Local energies of the spin-3/2 XXZ chain with single-ion anisotropy

Each site n ∈ ℤ has a spin Sₙ of length 3/2 (ħ = 1), and

H = Σₙ [SˣₙSˣₙ₊₁ + SʸₙSʸₙ₊₁ + 2 SᶻₙSᶻₙ₊₁ + (Sᶻₙ)²].

Bound the ground-state energy per site, e, by Barta's inequality with Jastrow functions.

Bounds are rounded outwards (lower ones down, upper ones and ⟨H⟩ up), but values after ≈ are rounded to the nearest. Gaps come from the printed bounds.

Turning S₁, S₃, … by π about z leaves no positive off-diagonal element. The ground state is then nonnegative, so for any ψ > 0, e is an average of the local energy Hψ/ψ per site over configurations, and at least its minimum. For spins of length s and z component m, put ψ = φ Π √binomial(2s, s + m). A step from m to m ± 1 then contributes s ∓ m in place of a square root. Single and double arrows are m = ±½ and ±3/2.

For φ = 1 the local energy is 6.75 on the repeated pattern ⇑, −1.25 on ↑, 1.25 on ⇑↑, −3.25 on ⇑↓, −6.75 on ⇑⇓ and −35/12 on ⇑↑⇓, and a search of all patterns finds nothing lower than −6.75.

For φ = Πₙ u^((Sᶻₙ)²), lowering Sᶻₙ and raising Sᶻₙ₊₁ multiplies φ by u^(−2Sᶻₙ + 2Sᶻₙ₊₁ + 2) (with the values before the move).

pattern | local energy | at u = 4/3
⇑ | 6.75 | 6.7500
↑ | 0.75 − 2u² | −2.8056
⇑↑ | 1.25 | 1.2500
⇑↓ | −0.25 − 3u⁻² | −1.9375
⇑⇓ | −2.25 − 4.5u⁻⁴ | −3.6738
↑↓ | −2.25 − 0.5u⁴ | −3.8302
↑↑↓ | −1.25 − (2/3)u² − (1/3)u⁴ | −3.4887

Each piece of the local energy depends on at most two consecutive spins, so a configuration is a path through overlapping words, and the lowest is a cycle. The table shows a few, including the lowest from a search of them all, the pattern ↑↓, so e ≥ −1241/324 ≈ −3.8302.

For φ = Πₙ u^((Sᶻₙ)²) v^(2 SᶻₙSᶻₙ₊₁), lowering Sᶻₙ and raising Sᶻₙ₊₁ multiplies φ by u^(−2Sᶻₙ + 2Sᶻₙ₊₁ + 2) v^(−2Sᶻₙ₋₁ + 2Sᶻₙ − 2Sᶻₙ₊₁ + 2Sᶻₙ₊₂ − 2).

pattern | local energy | at u = 11/12, v = 4/5
⇑ | 6.75 | 6.7500
↑ | 0.75 − 2u²v⁻² | −1.8759
⇑↑ | 2.75 − 1.5v² | 1.7900
⇑↓ | −0.25 − 3u⁻²v⁶ | −1.1859
⇑⇓ | −2.25 − 4.5u⁻⁴v¹⁰ | −2.93433
↑↓ | −0.25 − 2v² − 0.5u⁴v⁻⁶ | −2.8767
⇑⇑⇓⇓ | 2.25 − 2.25u⁻⁴v⁻² | −2.7292
↑↑↓↓ | 0.25 − v⁻² − u²v⁻² − 0.25u⁴v⁻² | −2.9012

With words of four spins, the search finds no cycle below the pattern ⇑⇓, so e ≥ −2.9344.

For φ = Πₙ u^((Sᶻₙ)²) v^(2 SᶻₙSᶻₙ₊₁) w^(2 SᶻₙSᶻₙ₊₂) t^(2 SᶻₙSᶻₙ₊₃), lowering Sᶻₙ and raising Sᶻₙ₊₁ multiplies φ by u^(−2Sᶻₙ + 2Sᶻₙ₊₁ + 2) v^(−2Sᶻₙ₋₁ + 2Sᶻₙ − 2Sᶻₙ₊₁ + 2Sᶻₙ₊₂ − 2) w^(−2Sᶻₙ₋₂ + 2Sᶻₙ₋₁ − 2Sᶻₙ₊₂ + 2Sᶻₙ₊₃) t^(−2Sᶻₙ₋₃ + 2Sᶻₙ₋₂ − 2Sᶻₙ₊₃ + 2Sᶻₙ₊₄).

pattern | local energy | at u = 4/5, v = 17/24, w = 9/10, t = 15/16
⇑ | 6.75 | 6.7500
↑ | 0.75 − 2u²v⁻² | −1.8011
⇑↑ | 2.75 − 1.5v²w⁻⁴t⁴ | 1.8639
⇑↓ | −0.25 − 3u⁻²v⁶w⁻⁸t⁸ | −1.0707
⇑⇓ | −2.25 − 4.5u⁻⁴v¹⁰w⁻¹²t¹² | −2.8201
↑↓ | −0.25 − 2v²w⁻⁴t⁴ − 0.5u⁴v⁻⁶w⁴t⁻⁴ | −2.8086
⇑↑↓⇓⇑⇓ | −0.25 − 1.5u⁻⁴v⁶w⁻⁴t⁴ − 0.75u⁻⁴v¹⁰w⁻⁴t⁻⁴ − (1/3)v⁻⁶w¹²t⁻¹² − 0.5v²w⁻⁸t¹² − (1/12)u⁴v²w⁻¹²t¹² | −2.82304

With words of eight spins, the search finds no cycle below the pattern ⇑↑↓⇓⇑⇓, so e ≥ −2.8231.

A matrix-product state of bond dimension 32 gives e ≤ −2.673. Each row below optimizes one factor for every product of z components of its type and of even degree. The factors printed above were simplified, so a row of the same type can do better. A gap is the distance to −2.673 as a fraction of that bound's depth below the infinite-temperature energy of 1.25.

products | factors | e ≥ | gap | some lowest patterns | ⟨H⟩ in ψ | time
one site | 1 | −3.75001 | 27% | ⇑⇓, ↑↓ | −0.616 | 0.01 s
pairs, distance ≤ 1 | 2 | −2.914 | 6.1% | ⇑⇓, ⇑⇑⇓⇓, ↑↑↓↓ | −2.321 | 0.01 s
pairs, distance ≤ 2 | 3 | −2.914 | 6.1% | ⇑⇓, ⇑⇑⇓⇓, ↑↑↓↓ | −2.168 | 0.03 s
pairs, distance ≤ 3 | 4 | −2.818 | 3.7% | ⇑⇓, ↑↓, ⇑↑↓⇓⇑⇓ | not computed | 0.7 s
degree ≤ 4, distance ≤ 2 | 12 | −2.809 | 3.5% | ⇑⇓, ↑↓, ⇑↓↓↓ | −2.296 | 0.9 s
degree ≤ 4, distance ≤ 3 | 23 | −2.725 | 1.3% | ⇑⇓, ↑↓, ⇑⇑⇑⇓⇓⇓ | not computed | 8 s

So local energies and that state give −2.725 ≤ e ≤ −2.673. The lower bound comes from the optimized factors of the row “degree ≤ 4, distance ≤ 3”, by a separate certificate that is not printed. For comparison, locally translation-invariant density matrices on four spins give e ≥ −2.807 (0.2 s), a gap of 0.134, which is 2.6 times wider than the 0.052 of local energies.